Intermediate Hamiltonians for a soft-core van der Waals well

In the continuum in three dimensions, H = −∇² + V(r) (ħ = 1, mass ½), with V(r) = −4/(1 + r⁶). Bound the lowest level E with ℓ = 0, by splitting off a solvable Coulomb Hamiltonian H₀ and projecting the rest on N functions. Errors, in brackets, are relative to the binding energy.

Bounds are rounded outwards (lower ones down, upper ones up), and the Sturmians' κ and Z in the safe direction. Errors come from the printed numbers.

Write H = H₀ + W with W > 0. By Cauchy–Schwarz, W ≥ Σ|i⟩(B⁻¹)ᵢⱼ⟨j| for any N functions, where Bᵢⱼ = ⟨i|1/W|j⟩. Bazley takes H₀'s lowest eigenstates, so the levels are bounded below by those of an N×N matrix, but capped at the first level of H₀ that is left out. Ritz's upper bound uses ⟨i|W|j⟩ in place of B⁻¹. Integrals and eigenvalues are enclosed in interval arithmetic, and errors are measured from the middle of a validated node count's interval. The tables give that matrix's lowest eigenvalue, the cap, and the resulting bounds.

For ℓ = 0, −0.4377 < E < −0.4376. The base potential −2.8/r leaves W = 2.8/r − 4/(1 + r⁶). H₀'s levels begin −1.96, −0.49 and −49/225, and its first two reduced radial functions are r e^(−7r/5) and (1 − 7r/10)r e^(−7r/10). In the first, ⟨1/W⟩ ≈ 1.12185, whose inverse 0.891385 replaces ⟨W⟩ ≈ 1.78424. For N = 2, with normalized functions, B ≈ [[1.121849, 0.04494109], [0.04494109, 1.586468]] and B⁻¹ ≈ [[0.892398, −0.0252796], [−0.0252796, 0.631047]].
N | matrix's lowest | cap | lower | Ritz
1 | −1.0686 | −0.49 | −1.069 (144%) | −0.175 (60%)
2 | −1.0681 | −49/225 | −1.069 (144%) | −0.265 (39%)
3 | −1.0679 | −0.1225 | −1.068 (144%) | −0.269 (39%)
4 | −1.0677 | −0.0784 | −1.068 (144%) | −0.270 (38%)
6 | −1.0676 | −0.04 | −1.068 (144%) | −0.271 (38%)

The deeper base −10/r, tuned for N = 6, has the levels −25, −6.25 and −25/9. In its lowest state, ⟨1/W⟩ ≈ 0.0354439, whose inverse 28.2136 replaces ⟨W⟩ ≈ 46.0511. For N = 2, with normalized functions, B ≈ [[0.0354439, −0.0146948], [−0.0146948, 0.135056]] and B⁻¹ ≈ [[29.5464, 3.21481], [3.21481, 7.75412]].
N | matrix's lowest | cap | lower | Ritz
1 | 3.214 | −6.25 | −6.25 (1330%) | 21.1 (4920%)
2 | −0.5313 | −25/9 | −2.78 (535%) | −0.265 (39%)
3 | −0.5597 | −25/16 | −1.57 (259%) | −0.343 (22%)
4 | −0.5603 | −1 | −1.000 (128%) | −0.352 (20%)
6 | −0.5603 | −25/49 | −0.561 (28%) | −0.353 (19%)
The cap sets the lower bound on E at N = 1, 2, 3 and 4.

Bound Coulomb states are not complete, but the Sturmians Sₙ, which are r e^(−κr) times Laguerre polynomials orthonormal in the weight 1/r, are. With a base −Z/r, they make H₀ + κ² diagonal, with entries 2κ(n + 1) − Z for n = 0, 1, …. Projecting W on Sₙ/r then proves E ≥ −κ² if that diagonal plus B⁻¹ is positive, and no omitted entry is negative. Any Z ≥ 2.6 keeps W positive, and Z is taken about as large as the omitted entries allow. The Ritz column uses its own κ, at which −κ² is its result. For N = 1, κ = 0.84 and Z = 3.34 give the entries −1.66 and 0.02, and B⁻¹ ≈ 1.66058 lifts the first to 0.00058. For N = 2, κ = 0.754 and Z = 4.4 give the entries −2.892, −1.384 and 0.124. Then B ≈ [[0.3367887, 0.06294782], [0.06294782, 0.2750818]], and the sum [[0.209889, −0.709815], [−0.709815, 2.41371]] has determinant 0.0028.
N | κ | Z | lower | Sturmian Ritz | time
1 | 0.84 | 3.34 | −0.706 (61%) | none found | 90 ms
2 | 0.754 | 4.4 | −0.569 (30%) | −0.308 (30%) | 0.5 s
3 | 0.713 | 5.6 | −0.509 (16%) | −0.378 (14%) | 0.9 s
4 | 0.691 | 6.9 | −0.478 (9.2%) | −0.379 (13%) | 1.4 s
6 | 0.672 | 9.3 | −0.452 (3.3%) | −0.394 (10%) | 2.2 s
From below, three Sturmians beat the best result with six bound states.